Magnetization steps of spins 3/2 on a doubly bridged pair of triangles

All 6 sites have spin s = 3/2. H = Σ J Sᵢ·Sⱼ over 8 bonds:
J = 1 on 1–2, 1–3, 2–3, 2–5, 3–4, 4–5, 4–6, 5–6
Bound the lowest energy E(S) of each total spin. With M the total Sᶻ, which M are provably the ground state's in H − hM?

Bounds on E(S) are rounded outwards (lower ones down, upper ones up). Gaps, steps and percentages come from the printed numbers.

The polarized state has E(9) = 8×2.25 = 18. A magnon Σ uᵢS⁻ᵢ lowers this by ε if εuᵢ = Σⱼ J sⱼ(uᵢ − uⱼ). Here Σⱼ J sⱼ is 3 on {1,6} and 4.5 on {2,3,4,5}, which leads to ε(ε − 3/2)(ε − 9/2)²(ε − 6)(ε − 15/2) = 0. The largest ε is 7.5. With each spin split into 2s spins 1/2, magnons are bosons whose hard cores and SᶻSᶻ repulsion (J > 0) only raise the energy, so E(9 − k) ≥ 18 − 7.5k, and ε is the saturation field. A mode with this ε has u = 1 on {2,4} and −1 on {3,5}, and 0 elsewhere.

For S = 3, split H − 1.5M into solvable pieces, whose minima add up to a lower bound. S(A) sums the spins on the sites A, and a ⊗ b → c gives the sizes of two spins and of their sum. M′ is a piece's own M:
  S₂·S₅ is least at 3/2 ⊗ 3/2 → 0: −3.75; likewise S₃·S₄
  0.5 S(1,2,3)² − 1.5M′ is least at spin 1/2: 0.5×0.75 − 1.5×(1/2) = −0.375; likewise S(4,5,6)²
The pieces' fields total 1.5 on every site. Subtract the squares' s(s+1) terms, 11.25. The sum is −2×3.75 − 2×0.375 − 11.25 = −19.5, so at M = S, E(S) ≥ −19.5 + 1.5S.

A moment bound minimizes ⟨H⟩ requiring only ⟨O†O⟩ ≥ 0 for spin polynomials O of a given degree (at degree 3, scalars and vectors on connected sites), and that S² acts as S(S+1) in the moments used. From degree 2 it also uses two facts about a sector's lowest state: ⟨[H, Sᵢ·Sⱼ×Sₖ]⟩ = 0, and ⟨[O, [H, O]]⟩ ≥ 0 for O = Σ c Sᵢ·Sⱼ. At S = 3 the sizes are 6 (<0.1 s), 45 (<0.1 s) and 157 (<0.1 s) moments. Certified bounds on E(S), with the pieces retuned for each S:
S | multiplets | magnons ≥ | pieces ≥ | degree 1 ≥ | degree 2 ≥ | degree 3 ≥ | trial ≤
8 | 5 | 10.500 | 10.500 | 4.568 | 10.452 | 10.499 | 10.500
7 | 15 | 3.000 | 3.000 | −1.492 | 3.891 | 3.981 | 3.982
6 | 35 | −4.500 | −2.500 | −6.550 | −1.685 | −1.562 | −1.556
5 | 64 | −12.000 | −8.000 | −10.607 | −6.278 | −6.132 | −6.120
4 | 96 | −19.500 | −11.500 | −13.661 | −9.891 | −9.749 | −9.725
3 | 120 | −27.000 | −15.000 | −15.751 | −12.538 | −12.439 | −12.414
2 | 120 | −34.500 | −16.500 | −17.251 | −14.100 | −13.884 | −13.676
1 | 90 | −42.000 | −18.000 | −18.251 | −15.091 | −14.816 | −14.756
0 | 34 | −49.500 | −18.000 | −18.751 | −15.566 | −15.261 | −15.245

Relative to the spectrum's width, about 18 + 15.245 = 33.245, the worst gaps to the trial energies are 103% for magnons (at S = 0), 9.8% for pieces (at S = 1), 18% for degree 1 (at S = 8), 1.3% for degree 2 (at S = 2) and 0.63% for degree 3 (at S = 2).

M = S is lowest wherever its trial energy − hS is below the lower bound − hS′ of every other spin S′. That proves these steps below saturation:
  M = 0 between h = 0 and −14.816 + 15.245 = 0.429
  M = 1 between h = −14.756 + 15.261 = 0.505 and −13.884 + 14.756 = 0.872
  M = 2 between h = −13.676 + 14.816 = 1.14 and −12.439 + 13.676 = 1.237
  M = 3 between h = −12.414 + 13.884 = 1.47 and −9.749 + 12.414 = 2.665
  M = 4 between h = −9.725 + 12.439 = 2.714 and −6.132 + 9.725 = 3.593
  M = 5 between h = −6.12 + 9.749 = 3.629 and −1.562 + 6.12 = 4.558
  M = 6 between h = −1.556 + 6.132 = 4.576 and 3.981 + 1.556 = 5.537
  M = 7 between h = 3.982 + 1.562 = 5.544 and 10.5 − 3.982 = 6.518
  M = 8 between h = 10.5 − 3.981 = 6.519 and 18 − 10.5 = 7.5
The widest of these, at 1/3 of the full M, spans 16% of the saturation field.